Bosons with density-assisted hopping on the diamond chain at filling 1/2

Each site of the infinite diamond chain (each hub A is linked to the next through two B sites, which share a rung) holds any number of bosons, n = b†b. An A site (1/3 of all) has 4 side bonds, and a B site has 2 side bonds and 1 rung bond.
H = −Σ_side K_ij − ½ Σ_rung K_ij + Σ u_i, with K_ij = b_i†b_j + 0.1b_i†(n_i + n_j)b_j + h.c. and u = 2n(n − 1).
Bound e, the lowest energy per site at mean density ⟨n⟩ = 1/2.

Bounds and percentage ranges are rounded outwards (lower ends down, upper ends up). Gaps and other percentages come from the printed numbers.

Anderson's bound writes H as a sum of overlapping cluster Hamiltonians h, each at least its lowest level. A chemical potential handles the density: replacing u by v = u + 2.1n shifts e by 1.05. Each h conserves N = Σ n, so small N can be diagonalized (levels at or near the minimum are rounded down, to certified floors). For the tail of large N, h is bounded by a sum of one-site floors, since K_ij ≤ κ_i + κ_j with κ = 0.9n + 0.2n².
A side bond, from A to B, has h = −K₁₂ + ¼v₁ + 0.4v₂. On |0, 2⟩, |1, 1⟩, |2, 0⟩ it is [3.28, −1.1√2, 0; −1.1√2, 1.365, −1.1√2; 0, −1.1√2, 2.05]. For N = 0…3 the lowest levels are 0, −0.3299, −0.325, 0.084. For whole n the floor is 0.3n² − 0.875n ≥ 0.7n − 2.025 on A and 0.6n² − 0.86n ≥ 0.7n − 0.96 on B, so h ≥ 0.7N − 2.985, which is at least −0.185 from N = 4 on.
A rung bond has h = −½K₁₂ + 0.2(v₁ + v₂). On |1, 1⟩, |2, 0⟩ (symmetrized) it is [0.84, −1.1; −1.1, 1.64]. For N = 0…2 the lowest levels are 0, −0.0801, 0.07. For whole n the floor is 0.3n² − 0.43n ≥ 0.6n − 0.86 on each end, so h ≥ 0.6N − 1.72, which is at least 0.08 from N = 3 on.
So e ≥ −1.05 + 4/3 × (−0.3299) + 1/3 × (−0.0801) ≥ −1.517.

For the star of bonds around an A site, let h be 0.96u + 2.09n at the centre, plus the mean of 1.64u + 3.32n − 3.76K over its 4 side neighbours. For N = 0…7 the lowest levels are 0, −0.523, −0.765, −0.7706, −0.539, −0.053, 0.708, 1.749. For whole n the floor is 1.168n² − 3.214n ≥ 1.05n − 3.856 on the centre and 0.632n² − 0.836n ≥ 1.05n − 1.254 on each of 4 tips, so h ≥ 1.05N − 8.872, which is at least −0.472 from N = 8 on.
For the star of bonds around a B site, let h be 0.12u + 0.34n at the centre, plus the mean of 0.02u + 0.065n − 0.12K over its 2 side neighbours, plus 0.06u + 0.22n − 0.25K for its rung neighbour. For N = 0…5 the lowest levels are 0, −0.029, −0.04, −0.038, −0.024, 0.003, and none is below 0.043 from there to N = 14. For whole n the floor is 0.166n² − 0.233n ≥ 0.06n − 0.127 on the centre, 0.008n² − 0.0415n ≥ 0.06n − 0.321 on each of 2 tips and 0.07n² − 0.125n ≥ 0.06n − 0.115 on one tip, so h ≥ 0.06N − 0.884, which is at least 0.016 from N = 15 on.
The stars add up to H with u replaced by u + 2.22n, so e ≥ −1.11 + 1/3 × (−0.7706) + 2/3 × (−0.04) ≥ −1.394.

Trial states bound e from above. The best Gutzwiller product of one-site states that was found has probabilities P(0), P(1), … ≈ 0.475, 0.431, 0.087, 0.007, <0.001, … with |⟨b⟩| = 0.77 on A, and 0.607, 0.350, 0.041, 0.002, <0.001, … with |⟨b⟩| = 0.65 on B. From its unrounded amplitudes, on-site energy 0.269 and hopping −1.578 give e ≤ −1.309. Products of clusters of 2 sites, holding 1/4 of the side bonds and 1/2 of the rung bonds, give −1.312. Matrix-product states of bond dimension 2, 4, 8 and 12 give −1.339, −1.345, −1.346 and −1.346.

In the table, a cluster's bonds first have equal weights within a class, each with its share of its ends. Then each u, n and bond gets its own weight. The chemical potential is optimized for every entry. Sectors up to the listed N (lower for a row's smaller clusters) are certified one by one, on symmetric states, which hold the lowest level by Perron–Frobenius. A double star is a bond and every bond that touches it. A star's rim is the bonds among its tips. 'With all neighbours' adds every adjacent site, and all bonds among them. A ball of radius 2 has the sites within two steps of one, and their bonds. An asterisk means that the tail's floor is reached, so a higher N could do better. Gaps from the reweighted bounds to −1.346 are relative to T = 1.56, the size of the hopping energy in the matrix-product state.
clusters | sites | N ≤ | states in the largest sector | e ≥ (equal) | e ≥ (reweighted) | gap | seconds
bonds | 2, 2 | 24 | 25 | −1.517 | −1.512 | 11% | 0.3
triangles | 3 | 7 | 20 | −1.427 | −1.427 | 5.2% | 0.07
two triangles on one bond | 4 | 8 | 55 | −1.407 | −1.407 | 3.9% | 0.09
stars | 5, 4 | 16 | 359 | −1.401 | −1.393 | 3.0% | 2
stars with their rims | 5, 4 | 10 | 174 | −1.399 | −1.390 | 2.8% | 0.4
double stars | 6, 4 | 12 | 3612 | −1.395 | −1.383* | 2.4% | 2
triangles with all neighbours | 6 | 12 | 2100 | −1.386 | −1.383 | 2.4% | 0.9
bonds with all neighbours | 6, 4 | 12 | 2100 | −1.394 | −1.383 | 2.4% | 0.8
balls of radius 2 | 7, 8 | 15 | 17656 | −1.372 | −1.368 | 1.4% | 7

Once averaged over the lattice's symmetries, a state has the same ⟨n⟩, ⟨u⟩ and ⟨K⟩ throughout each class, and reweighting exploits that. The optimum of the equally weighted balls of radius 2 has these uncertified averages:
part | averages | its best share of the class's u or K
α: 1 A site of degree 4 | ⟨n⟩ = 0.60, ⟨u⟩ = 0.31 | 0.02
β: 4 B sites of degree 3 | ⟨n⟩ = 0.42, ⟨u⟩ = 0.12 | 0.02
γ: 2 A sites of degree 2 | ⟨n⟩ = 0.62, ⟨u⟩ = 0.28 | <0.01
4 side bonds α–β | ⟨K⟩ = 1.02 | 0.02
2 rung bonds β–β | ⟨K⟩ = 0.85 | 0.03
4 side bonds β–γ | ⟨K⟩ = 1.04 | 0.01
δ: 2 B sites of degree 3 | ⟨n⟩ = 0.44, ⟨u⟩ = 0.15 | 0.73
ε: 2 A sites of degree 4 | ⟨n⟩ = 0.65, ⟨u⟩ = 0.36 | 0.98
ζ: 4 B sites of degree 2 | ⟨n⟩ = 0.45, ⟨u⟩ = 0.13 | 0.25
4 side bonds δ–ε | ⟨K⟩ = 1.09 | 0.64
1 rung bond δ–δ | ⟨K⟩ = 0.90 | 0.97
4 side bonds ε–ζ | ⟨K⟩ = 1.11 | 0.33
2 rung bonds ζ–ζ | ⟨K⟩ = 0.91 | <0.01
After reweighting, ⟨u⟩ = 0.32 to 0.34 on A sites, ⟨u⟩ = 0.13 on B sites, ⟨K⟩ = 1.07 on side bonds and ⟨K⟩ = 0.88 on rung bonds. Leaving the weights of n, of u or of the bonds unoptimized gives −1.371, −1.372 or −1.372. With all weights free, also making equivalent sites agree on every P(n) up to n = 4 adds nothing visible. Thus −1.368 ≤ e ≤ −1.346, and the Gutzwiller bound is too high by 2.3% to 3.8% of T.

With the hopping scaled by s, using reweighted triangles with all neighbours:
s | e ≥ | Gutzwiller e ≤ | its largest |⟨b⟩|
1/4 | −0.279 | −0.235 | 0.63
1/2 | −0.622 | −0.555 | 0.71
3/4 | −0.995 | −0.921 | 0.75
5/4 | −1.778 | −1.708 | 0.78
As e is concave in s, the true hopping energy at s = 1 is at least (−1.778 + 1.346)/0.25 = −1.728 and at most (−1.346 + 0.622)/0.5 = −1.448.